Model of an ion on its first red and second blue sidebands: lowest level of a sector

A doublet (σz = ±1, σ₊ = σ₋† = |↑⟩⟨↓|) couples to an untruncated oscillator a. In units of a's quantum,
H = a†a + 0.1σz + 1.5(aσ₊ + a†σ₋) + 0.2(a†²σ₊ + a²σ₋).
Enclose the lowest energy E among the states that H connects to |0,↑⟩ (no quanta).

Bounds are rounded outwards (lower ones down, upper ones up). Gaps, misses and percentage errors come from the printed numbers.

a²σ₋ annihilates |0,↑⟩, and a†σ₋ and a†²σ₊ alternately generate |0,↑⟩, |1,↓⟩, |3,↑⟩, |4,↓⟩, |6,↑⟩, …. In this chain d(n) = ⟨n|H|n⟩ and β(n) = ⟨n−1|H|n⟩², counting sites from 0.
|3j,↑⟩: d(2j) = 3j + 0.1, β(2j) = 0.04(3j)(3j−1).
|3j+1,↓⟩: d(2j+1) = (3j+1) − 0.1 = 3j + 0.9, β(2j+1) = 2.25(3j+1).
Thus d = 0.1, 0.9, 3.1, 3.9, 6.1, 6.9, 9.1, 9.9, … and β = 0, 2.25, 0.24, 9, 1.2, 15.75, 2.88, 22.5, ….

For any weight q > 0, a link can lower the energy by at most qψ(n)² + (β/q)ψ(n−1)², by a completed square. So H ≥ diag R, with R(n) = d(n) − q(n) − β(n+1)/q(n+1) and q(0) = 0. The weights q(2j) = 3j and q(2j+1) = 0.9(3j+1) give
R(2j) = 3j + 0.1 − 3j − 2.5 = −2.4,
R(2j+1) = 3j + 0.9 − 0.9(3j+1) − 0.04(3j+2) = 0.18j − 0.08.
So R = −2.4, −0.08, −2.4, 0.1, −2.4, … and E ≥ R(0) = −2.4.

Now keep sites 0 to 5 exact. For the tail, q(2j) = 0.64(3j) and q(2j+1) = 0.9(3j+1) give
R(2j) = 3j + 0.1 − 0.64(3j) − 2.5 = 1.08j − 2.4,
R(2j+1) = 3j + 0.9 − 0.9(3j+1) − 0.0625(3j+2) = 0.1125j − 0.125.
Beyond site 5, R(n) ≥ R(7) = 0.2125 ≥ x = −1.093, so there the pivots of H − x, eliminated inwards by p(n) = d(n) − x − β(n+1)/p(n+1), are at least q(n). From q(6) = 5.76, rounding down:
p(5): 7.993 − 2.88/5.76 → 7.493
p(4): 7.193 − 15.75/7.493 → 5.091
p(3): 4.993 − 1.2/5.091 → 4.757
p(2): 4.193 − 9/4.757 → 2.301
p(1): 1.993 − 0.24/2.301 → 1.888
p(0): 1.193 − 2.25/1.888 → 0.001
All are positive, so E ≥ −1.093. The state ψ = (50, −40, 8, −5, 1, −1) has Σψ² = 4191 and Σdψ² = 250 + 1440 + 198.4 + 97.5 + 6.1 + 6.9 = 1998.9, and the links subtract 2(2000√2.25 + 320√0.24 + 40√9 + 5√1.2 + 1√15.75) ≥ 6572.4, so ⟨H⟩ ≤ (1998.9 − 6572.4)/4191 ≤ −1.091.

The coupling lowers the level by S = d(0) − E ≈ 1.19. Each row is a separate certificate, whose pivots keep more digits than the worked ones.
last site kept | lower (pivots) | upper (chain cut there) | gap/S | time
1 | −1.32 (tail) | −1.05 | 0.23 | 2 ms
2 | −1.107 | −1.074 | 0.028 | 2 ms
3 | −1.0926 | −1.0905 | 0.0018 | 3 ms
5 | −1.091979 | −1.091938 | 3.4e-5 | 4 ms
6 | −1.0919678 | −1.0919600 | 6.6e-6 | 3 ms
8 | −1.091966306 | −1.091966234 | 6.1e-8 | 3 ms
(tail): set by the least R further out.

The bound −2.4 misses by 110% of S, of which 68% is ⟨R⟩ − R(0) and 32% the dropped squares. Uncertified, ⟨a†a⟩ ≈ 0.459 and ⟨σz⟩ ≈ 0.231.

Second-order perturbation theory about site 0 gives 0.1 − 2.25/0.8 ≈ −2.713, which is too low by 136% of S. Fourth order adds (2.25/0.8²)(2.25/0.8 − 0.24/3) ≈ 9.606, and the sum, 6.893, is too high by 671% of S.

With the couplings scaled by λ, new round weights, and the miss and S taken from each row's upper bound:
λ | bound from the least R | E | its miss/S
0.25 | −0.0875 | [−0.0490, −0.0489] | 26%
0.5 | −0.525 | [−0.356, −0.355] | 37%
1.5 | −5.53 | [−2.00, −1.99] | 169%
2 | −11.15 | [−3.82, −3.81] | 188%
3 | −32.3 | [−12.8, −12.7] | 153%